An acceptor in a spherical valence band

The Luttinger parameters are γ₁ = 1 and γ₂ = γ₃ = 0.4. With spin-3/2 matrices J, in effective atomic units, H = p² − 0.4(p·J)² − 1/r. Enclose E, the second level with total angular momentum F = 5/2 and odd parity, in the 3D continuum.

Bounds are rounded outwards (lower ones down, upper ones up), and each ε up to which W ≥ 0 is proved is rounded down. Gaps and percentages come from the printed numbers.

The bands' inverse masses are 0.2 and 1.8. The kinetic energy is ½p·Gp for a 12×12 matrix G, whose symmetric choice has eigenvalues −0.6 (×4), 1.4 (×6) and 3 (×2). The momenta commute, so 0.8iε_abc J_c can be added to G_ab for free, which makes them 0.2 (×10) and 5 (×2).

The kinetic energy is at least 0.1p², and the sector's second Coulomb level has n = 3, so E ≥ −1/(2·0.2·3²) ≥ −0.2778.

To prove E ≥ ε, show that H − ε has at most one negative eigenvalue. For a share t of the kinetic energy, write H − ε = [t(p² + λ²)/2 − 1/r] + W. The bracket is diagonal in the Sturmians, which are Coulomb functions with the common exponent λ and ⟨1/r⟩ = 1. Its entries are tλn − 1, with n = radial nodes + ℓ + 1, so only the first few are negative. W is a sum of squares ‖Xψ‖². Projecting each Xψ on a few Sturmians can only lower it, and leaves a finite matrix (Bazley–Fox).

Take t = 0.19, λ = 1.4 and ε = −0.1863, so that W = ½p·(G − 0.19)p + 0.0001. Drop the last term, which is positive. Let c₁ to c₈ be ψ's coefficients on (nℓ) = 2p, 3p, 4p, 4f, 5p, 5f, 6p, 6f. The bracket is nonnegative on all others, and on these it gives
  −0.468c₁² − 0.202c₂² + 0.064c₃² + 0.064c₄² + 0.33c₅² + 0.33c₆² + 0.596c₇² + 0.596c₈².
Projected on n ≤ 5, the term in p·(G − t)p adds
  1.334(c₁ + 0.4547c₂ − 0.1146c₃ + 1.135c₄ − 0.2026c₅ + 0.5018c₆ − 0.1072c₇ + 0.2129c₈)²
  + 1.544(c₂ + 0.4434c₃ − 0.07820c₄ − 0.4455c₅ + 1.104c₆ − 0.2357c₇ + 0.4682c₈)²
  + 1.428(c₃ − 0.1763c₄ + 0.003880c₅ − 0.001026c₆ − 0.5316c₇ + 1.056c₈)²
  + 0.04487(c₄ + 0.2401c₆ − 0.05348c₈)²
  + 0.01304(c₅ − 0.2645c₆ + (2√7/7)c₇ − 0.5611c₈)²
  + 0.03551(c₆ + (√2/3)c₈)²
  + 0.003500(c₇)²
  + 0.02666(c₈)².
The sum has the diagonal 0.866, 1.62, 1.81, 1.88, 0.704, 2.59, 1.11, 2.63. Eliminating c₈ down to c₁ gives the pivots 2.63, 0.725, 2.22, 0.391, 1.69, 0.388, 0.015, −0.400. With only one negative pivot, E ≥ −0.1863.

Now every square is projected on n ≤ N + 1. The upper bound is Rayleigh–Ritz's on n ≤ N, with its own λ, and both are checked in interval arithmetic.
N | functions | λ | t | lower | upper | gap/binding | seconds, given λ
3 | 2 | 1.4 | 0.187 | −0.186 | −0.04 | 0.87 | 0.09
4 | 4 | 1.3 | 0.198 | −0.181 | −0.06 | 0.72 | 0.1
6 | 8 | 1.3 | 0.198 | −0.1699 | −0.1650 | 0.029 | 0.1
8 | 12 | 1.3 | 0.198 | −0.16870 | −0.16785 | 0.0050 | 0.09
11 | 18 | 1.3 | 0.198 | −0.168426 | −0.168323 | 6.1e-4 | 0.1
15 | 26 | 1.3 | 0.198 | −0.168379 | −0.1683552 | 1.4e-4 | 0.08
21 | 38 | 1.3 | 0.198 | −0.1683655 | −0.16836140 | 2.4e-5 | 0.1
29 | 54 | 1.3 | 0.198 | −0.16836263 | −0.16836177 | 5.1e-6 | 0.2
41 | 78 | 1.3 | 0.198 | −0.16836199 | −0.16836182 | 1.0e-6 | 0.2
The binding energy obeys 0.16836182 ≤ −E ≤ 0.16836199, and relative gaps use its lower end. The earlier lower bounds fall short of the best upper one by 65% (heaviest mass) and 11% (the worked projection).

At N = 21 and λ = 1.3, a small t leaves more Sturmians with tλn < 1, and a large t makes W ≥ 0 fail sooner:
t | 1/(tλ) | W ≥ 0 is proved up to ε = | lower
0.02 | 38.5 | −0.0169 | none found
0.05 | 15.4 | −0.0423 | −0.168393
0.1 | 7.69 | −0.0845 | −0.168379
0.19 | 4.05 | −0.1606 | −0.1683662
0.198 | 3.89 | −0.1674 | −0.1683655

The best Ritz function's moments (uncertified) are ⟨1/r⟩ ≈ 0.337, ⟨r⟩ ≈ 4.15 and ⟨p²⟩ ≈ 1.58. The weights of ℓ = 1 and 3 are 0.5713 and 0.4287.

Other levels, bounded the same way:
sector | level | lower | upper | level − E ≥ | ≤
F = 3/2, even | 1 | −1.29016 | −1.29009 | −1.12180 | −1.12172
F = 3/2, odd | 1 | −0.57118 | −0.57116 | −0.40282 | −0.40279
F = 5/2, even | 1 | −0.24963 | −0.24961 | −0.08127 | −0.08124
F = 5/2, odd | 1 | −0.32865 | −0.32864 | −0.16029 | −0.16027

Varying a factor on γ₂ and γ₃:
factor | binding at least | at most
0.3 | 0.05833 | 0.05834
0.6 | 0.07422 | 0.07423
0.9 | 0.12402 | 0.12403
1 | 0.16836 | 0.16837